Positive kernels for the spin-1 chain with Heisenberg couplings 1/r⁴, short-range biquadratic bonds and single-ion anisotropy

Each site n ∈ ℤ has a spin Sₙ of length 1 (ħ = 1), and

H = Σₙ Σᵣ J(r) Sₙ·Sₙ₊ᵣ + Σₙ [−0.5 [(Sₙ·Sₙ₊₁)² + (Sᶻₙ)²]],

with J(r) = 1/r⁴ for every r ≥ 1. Bound the ground-state energy per site, e, with no cut-off on the range.

Bounds are rounded outwards (lower ones down, upper ones up), and each term of a lower bound, such as the self-energy, is rounded down. Gaps and percentages come from the printed numbers.

For a block of ℓ adjacent spins with total spin T, let Q(ℓ) = T² ≥ 0. Summed over positions, it holds each pair at distance r < ℓ with weight 2(ℓ − r), and each Sₙ² with weight ℓ. Since J = 1, 1/16, 1/81, 1/256, 1/625, 1/1296, … is convex, the numbers a(ℓ) = [J(ℓ − 1) − 2J(ℓ) + J(ℓ + 1)]/2 are positive: a(4) ≈ 0.00307, a(5) ≈ 0.000739, a(6) ≈ 0.000237, a(7) ≈ 0.0000914, …. Per site, the sum of a(ℓ)Q(ℓ) over ℓ ≥ 4 is ½G(0) Sₙ² + Σᵣ G(r) Sₙ·Sₙ₊ᵣ, where G equals J for r ≥ 3 and continues inwards along a straight line, G(2) = 431/20736, G(1) = 101/3456 and G(0) = 781/20736. G is called a positive kernel because this operator is nonnegative.

Taking that operator out of H leaves J − G = 3355/3456 at r = 1 and 865/20736 at r = 2, the short-range terms, and the self-energy −(781/41472) Sₙ² = −781/20736. Apart from that constant, this is the sum of the translates of

K = (3355/6912) (S₁·S₂ + S₂·S₃) + (865/20736) S₁·S₃ − (1/4) [(S₁·S₂)² + (S₂·S₃)²] − (1/6) [(Sᶻ₁)² + (Sᶻ₂)² + (Sᶻ₃)²],

and so at least K's lowest level per site. The sectors of K begin at −3.033 for total Sᶻ = 0 (7 states), −3.22001 for ±1 (6), −1655/1296 ≈ −1.277 for ±2 (3) and 259/20736 ≈ 0.012 for ±3 (1). So e ≥ −3.2201 − 0.0377 = −3.2578.

A matrix-product state of bond dimension 24, with blocks of over 49 spins bounded piecewise by Cauchy–Schwarz, gives e ≤ −3.001. It has ⟨Q(4)⟩ = 1.80, ⟨Q(5)⟩ = 2.48, ⟨Q(6)⟩ = 2.11, ⟨Q(7)⟩ = 2.73 and ⟨Q(12)⟩ = 2.91. Its Σ a(ℓ)⟨Q(ℓ)⟩ over 4 ≤ ℓ ≤ 49 is 0.0083, which is 3% of the gap from −3.001 down to −3.2578.

Using only blocks with ℓ ≥ 6 gives G(0), …, G(4) ≈ 0.00574, 0.00491, 0.00409, 0.00326, 0.00243, so J − G ≈ 0.9951, 0.0584, 0.0091, 0.0015. Sharing each remaining term unevenly among its copies on five spins gives

K = 0.15 S₁·S₂ + 0.35 S₂·S₃ + 0.3451 S₃·S₄ + 0.15 S₄·S₅ + 0.05 S₁·S₃ − 0.0416 S₂·S₄ + 0.05 S₃·S₅ + 0.00455 S₁·S₄ + 0.00455 S₂·S₅ + 0.0015 S₁·S₅ − 0.1 (S₁·S₂)² − 0.15 (S₂·S₃)² − 0.15 (S₃·S₄)² − 0.1 (S₄·S₅)² + 0.05 (Sᶻ₁)² − 0.2 (Sᶻ₂)² − 0.2 (Sᶻ₃)² − 0.2 (Sᶻ₄)² + 0.05 (Sᶻ₅)².

The lowest sectors of K begin at −3.064 for total Sᶻ = 0, −3.07371 for ±1, −2.585 for ±2 and −2.333 for ±3. So e ≥ −3.0738 − 0.0058 (self-energy) − 0.0002 (rounding of the couplings) = −3.0798.

Below, couplings that fit in a cluster are bounded by minimizing over density matrices with equal left and right marginals. The longer ones are each set to their least value, −2 J(r), or absorbed in a kernel that equals J at those distances. It is the straight line, or an optimized one that may hold any squares of weighted sums of 25 adjacent spins. A gap is the distance to −3.001 as a fraction of that bound's depth below the infinite-temperature energy of −1.

spins | ΣJ beyond the cluster | bond by bond | gap | straight line | gap | optimized | gap | its time
3 | 0.020 | −3.235 | 12% | −3.210 | 10% | −3.208 | 10% | 0.1 s
4 | 0.0075 | −3.227 | 11% | −3.208 | 10% | −3.207 | 10% | 0.2 s
5 | 0.0036 | −3.082 | 4.0% | −3.077 | 3.8% | −3.076 | 3.7% | 0.7 s

Altogether −3.076 ≤ e ≤ −3.001. The lower bound comes from the table's optimized entry for five spins, by a separate certificate that is not printed. On five spins the treatment of the far bonds hardly matters. The kernels there, and the uncertified means of Sₙ·Sₙ₊ᵣ, are:

r | J | straight-line G | optimized G | mean with the optimized G | in the trial state
0 | – | 0.0057 | 0.0054 | – | –
1 | 1.0 | 0.0049 | 0.0049 | −1.364 | −1.315
2 | 0.063 | 0.0041 | 0.0042 | 0.794 | 0.749
3 | 0.012 | 0.0033 | 0.0033 | −0.821 | −0.651
4 | 0.0039 | 0.0024 | 0.0025 | 0.799 | 0.559